Building the Kantorovich potential of four dipoles on 8 sites of a kagome lattice

A finite lattice model has four dipoles, at most one per site. Along two unit vectors at 60°, the sites are A (0,0), B (1,0), C (2,0), D (3,0), E (1,1), F (1,2), G (2,2), H (1,3):

  A B C D
     E
      F G
       H

The dipolar pair energy 200/r³ is rounded to w = 200, 38, 25, 11, 7, 5, 4 at squared distances r² = 1, 3, 4, 7, 9, 12, 13. The mean occupations are ρ = A 0.15, B 0.2, C 0.25, D 0.2, E 0.75, F 0.95, G 0.75, H 0.75. A plan is a mixture of configurations (lists of occupied sites) with these means, and V is the least mean repulsion of any plan. No quantum state with these occupations has less.

The pair energies are
    B   C   D   E   F   G   H
A 200  25   7  38  11   5   4
B     200  25 200  25  11   7
C         200 200  38  25  11
D              38  25  38  11
E                 200  38  25
F                     200 200
G                         200

Given any potential u on the sites, call a configuration's repulsion minus its sum of u its net energy. If c is the lowest of the 70 net energies, averaging gives V ≥ c + Σ u_i ρ_i. Start from the Hartree potential Σ_{j≠i} w_ij ρ_j, rounded: u = A 93, B 272, C 297, D 145, E 341, F 471, G 385, H 366. The lowest is BDFH, with c = 293 − 272 − 145 − 471 − 366 = −961, so V ≥ −961 + 1438.05 = 477.05.

If every lowest configuration has at most k dipoles in a set S, but ρ(S) > k, raising u on S by δ gains δ(ρ(S) − k), until a fuller configuration ties. Each step scans many sets for an S with a large gain. It lists the configurations that are lowest, then one that ties with them soonest and its present net energy.
1. S = EF has ρ = 1.7 but gets 1 from BDFH. DEFH has 2 there, at 499 − 145 − 341 − 471 − 366 = −824, so δ = 137. Now u = (93, 272, 297, 145, 478, 608, 385, 366), c = −1098, V ≥ 572.95.
2. S = FGH has ρ = 2.45 but gets 2 from BDFH, DEFH. BFGH has 3 there, at 643 − 272 − 608 − 385 − 366 = −988, so δ = 110. Now u = (93, 272, 297, 145, 478, 718, 495, 476), c = −1318, V ≥ 622.45.
3. S = AEG has ρ = 1.65 but gets at most 1 from BDFH, BFGH, DEFH. AEFG has 3 there, at 492 − 93 − 478 − 718 − 495 = −1292, so δ = 26/2 = 13. Now u = (106, 272, 297, 145, 491, 718, 508, 476), c = −1331, V ≥ 630.9.
4. S = BCE has ρ = 1.2 but gets 1 from AEFG, BFGH, DEFH. BEFG has 2 there, at 674 − 272 − 491 − 718 − 508 = −1315, so δ = 16. Now u = (106, 288, 313, 145, 507, 718, 508, 476), c = −1347, V ≥ 634.1.
5. S = ABCDEGH has ρ = 3.05 but gets 3 from AEFG, BEFG, BFGH, DEFH. CEGH has 4 there, at 499 − 313 − 507 − 508 − 476 = −1305, so δ = 42. Now u = (148, 330, 355, 187, 549, 718, 550, 518), c = −1473, V ≥ 636.2.
6. S = ACFH has ρ = 2.1 but gets at most 2 from AEFG, BEFG, BFGH, CEGH, DEFH. ACFG has 3 there, at 304 − 148 − 355 − 718 − 550 = −1467, so δ = 6. Now u = (154, 330, 361, 187, 549, 724, 550, 524), c = −1485, V ≥ 636.8.
7. S = EFGH has ρ = 3.2 but gets at most 3 from ACFG, AEFG, BFGH, CEGH, CFGH, DEFH. EFGH has 4 there, at 863 − 549 − 724 − 550 − 524 = −1484, so δ = 1. Now u = (154, 330, 361, 187, 550, 725, 551, 525), c = −1488, V ≥ 637.
8. S = BCDEFG has ρ = 3.1 but gets 3 from AEFG, BFGH, CEGH, CFGH, DEFH, EFGH. CEFG has 4 there, at 701 − 361 − 550 − 725 − 551 = −1486, so δ = 2. Now u = (154, 332, 363, 189, 552, 727, 553, 525), c = −1494, V ≥ 637.2.
9. S = ABCEFH has ρ = 3.05 but gets 3 from AEFG, BFGH, CEFG, CEGH, CFGH, DEFH, EFGH. CEFH has 4 there, at 674 − 363 − 552 − 727 − 525 = −1493, so δ = 1. Now u = (155, 333, 364, 189, 553, 728, 553, 526), c = −1497, V ≥ 637.25.

The lowest configurations can now be mixed into ρ, and such a plan attains the bound:
probability | configuration | repulsion | sum of u
0.2 | BFGH | 25 + 11 + 7 + 200 + 200 + 200 = 643 | 2140
0.2 | DEFH | 38 + 25 + 11 + 200 + 25 + 200 = 499 | 1996
0.2 | EFGH | 200 + 38 + 25 + 200 + 200 + 200 = 863 | 2360
0.15 | AEFG | 38 + 11 + 5 + 200 + 38 + 200 = 492 | 1989
0.1 | CEFG | 200 + 38 + 25 + 200 + 38 + 200 = 701 | 2198
0.05 | CEFH | 200 + 38 + 11 + 200 + 25 + 200 = 674 | 2171
0.05 | CEGH | 200 + 25 + 11 + 38 + 25 + 200 = 499 | 1996
0.05 | CFGH | 38 + 25 + 11 + 200 + 200 + 200 = 674 | 2171
Hence V = 0.2·643 + 0.2·499 + 0.2·863 + 0.15·492 + 0.1·701 + 0.05·674 + 0.05·499 + 0.05·674 = 637.25, which is 81.72 below the mean field, Σ_{i<j} w_ij ρ_i ρ_j ≈ 718.97. Relative to that 81.72, the gap was 196% initially, 18% after step 2, 1.3% after step 5, 0.31% after step 7 and 0.061% after step 8.

An error in the potential leaves the bound valid, at this price:
change | a lowest configuration | change in c | change in Σ u_i ρ_i | loss
u_F + 5 | AEFG | −5 | 4.75 | 0.25
u_F − 5 | CEGH | 0 | −4.75 | 4.75
u_G + 5 | AEFG | −5 | 3.75 | 1.25
u_G − 5 | CEFH | 0 | −3.75 | 3.75
u_C + 5 | CEFG | −5 | 1.25 | 3.75
u_C − 5 | AEFG | 0 | −1.25 | 1.25
u_D + 5 | DEFH | −5 | 1 | 4
u_D − 5 | AEFG | 0 | −1 | 1